A donor in an oblate valley

The masses along x, y and z are 1, 1 and 0.5. In effective atomic units H = ½p_x² + ½p_y² + p_z² − 1/r. Enclose E, the second level with L_z = m = 2 and odd parity under z → −z, in the 3D continuum.

Bounds are rounded outwards (lower ones down, upper ones up), and each ε up to which W ≥ 0 is proved is rounded down. Gaps and percentages come from the printed numbers.

Lowering every inverse mass to 1 leaves a Coulomb level with n = 5, so E ≥ −1/(2·1·5²) ≥ −0.02000.

To prove E ≥ ε, show that H − ε has at most one negative eigenvalue. For a share t of the kinetic energy, write H − ε = [t(p² + λ²)/2 − 1/r] + W. The bracket is diagonal in the Sturmians, which are Coulomb functions with the common exponent λ and ⟨1/r⟩ = 1. Its entries are tλn − 1, with n = radial nodes + ℓ + 1, so only the first few are negative. W is a sum of squares ‖Xψ‖². Projecting each Xψ on a few Sturmians can only lower it, and leaves a finite matrix (Bazley–Fox).

Take t = 1, λ = 0.18 and ε = −0.01621, so that W = 0.5p_z² + 0.00001. Drop the last term, which is positive. Let c₁ to c₉ be ψ's coefficients on (nℓ) = 4f, 5f, 6f, 6h, 7f, 7h, 8f, 8h, 8k. The bracket is nonnegative on all others, and on these it gives
  −0.28c₁² − 0.1c₂² + 0.08c₃² + 0.08c₄² + 0.26c₅² + 0.26c₆² + 0.44c₇² + 0.44c₈² + 0.44c₉².
Projected on n ≤ 7, the term in p_z² adds
  0.1197(c₁ + 0.3453c₂ − (3/128)c₃ − (21√5/64)c₄ − 0.04992c₅ − 0.2471c₆ − 0.02365c₇ − 0.09000c₈)²
  + 0.1318(c₂ + (22√2/75)c₃ + 0.03373c₄ − 0.1446c₅ − 0.7157c₆ − 0.06851c₇ − 0.2607c₈)²
  + 0.1320(c₃ + (2√5/55)c₄ + (√30/20)c₅ + (√15/110)c₆ − (√330/110)c₇ − 0.6284c₈)²
  + 0.1613(c₄ + (7√3/138)c₆ − 0.07877c₈ − 0.8196c₉)²
  + 0.08250(c₅ + (√2/11)c₆ + (2√11/11)c₇ + (√13/11)c₈)²
  + 0.05603(c₆ + (√26/13)c₈ + 0.2073c₉)²
  + 0.04500(c₇)²
  + 0.04500(c₈)²
  + 0.04500(c₉)².
The sum has the diagonal −0.160, 0.0461, 0.235, 0.307, 0.355, 0.394, 0.519, 0.566, 0.596. Eliminating c₉ down to c₁ gives the pivots 0.596, 0.565, 0.517, 0.389, 0.350, 0.274, 0.212, 0.0069, −0.301. With only one negative pivot, E ≥ −0.01621.

Now every square is projected on n ≤ N + 1 and ℓ ≤ max ℓ + 1. The upper bound is Rayleigh–Ritz's on n ≤ N, with its own λ, and both are checked in interval arithmetic.
N | max ℓ | functions | λ | t | lower | upper | gap/binding | seconds, given λ
5 | 4 | 2 | 0.2 | 0.81 | −0.01630 | −0.01500 | 0.083 | 0.07
6 | 5 | 4 | 0.2 | 0.8 | −0.01606 | −0.01504 | 0.065 | 0.08
8 | 7 | 9 | 0.2 | 0.78 | −0.015695 | −0.015627 | 0.0043 | 0.07
10 | 9 | 16 | 0.2 | 0.78 | −0.0156689 | −0.0156632 | 3.6e-4 | 0.07
13 | 12 | 30 | 0.25 | 0.5 | −0.015665767 | −0.015665631 | 8.7e-6 | 0.05
17 | 13 | 54 | 0.3 | 0.34 | −0.0156657176 | −0.0156657120 | 3.6e-7 | 0.09
The binding energy obeys 0.0156657120 ≤ −E ≤ 0.0156657176, and relative gaps use its lower end. The earlier lower bounds fall short of the best upper one by 28% (heaviest mass) and 3.5% (the worked projection).

At N = 10 and ε = −0.0156689, W = 0.11(p_x² + p_y²) + 0.61p_z² + 0.0000689. Without the term in p_x² + p_y², the bound is −0.0183; without p_z², the bound is −0.0218.

Keeping only the lowest angular momenta, at N = 10 and the same λ, with t searched afresh:
max ℓ | its weight in ψ at N = 17 (uncertified) | lower | upper
3 | 0.9585 | −0.01618 | −0.01499
5 | 0.0396 | −0.015696 | −0.015614
7 | 0.0018 | −0.0156694 | −0.0156616

At N = 10 and λ = 0.2, a small t leaves more Sturmians with tλn < 1, and a large t makes W ≥ 0 fail sooner:
t | 1/(tλ) | W ≥ 0 is proved up to ε = | lower
0.08 | 62.5 | −0.00160 | none found
0.2 | 25.0 | −0.00400 | none found
0.4 | 12.5 | −0.00800 | −0.0156742
0.78 | 6.41 | −0.01560 | −0.0156689
0.89 | 5.62 | −0.01780 | −0.01781

The best Ritz function's moments (uncertified) are ⟨1/r⟩ ≈ 0.0313, ⟨x² + y²⟩ ≈ 1120, ⟨z²⟩ ≈ 696, ⟨p_x² + p_y²⟩ ≈ 0.0196 and ⟨p_z²⟩ ≈ 0.00586.

Other levels, bounded the same way:
sector | level | lower | upper | level − E ≥ | ≤
m = 0, even in z | 1 | −0.390903 | −0.390879 | −0.375238 | −0.375213
m = 0, odd in z | 1 | −0.080815 | −0.080808 | −0.065150 | −0.065142
m = 1, even in z | 1 | −0.107280 | −0.107279 | −0.091615 | −0.091613
m = 2, odd in z | 1 | −0.024246 | −0.024244 | −0.008581 | −0.008578

Varying the mass along z:
mass along z | binding at least | at most
0.15 | 0.009445 | 0.009446
0.35 | 0.013647 | 0.013648
0.5 | 0.015665 | 0.015666
0.7 | 0.017699 | 0.017701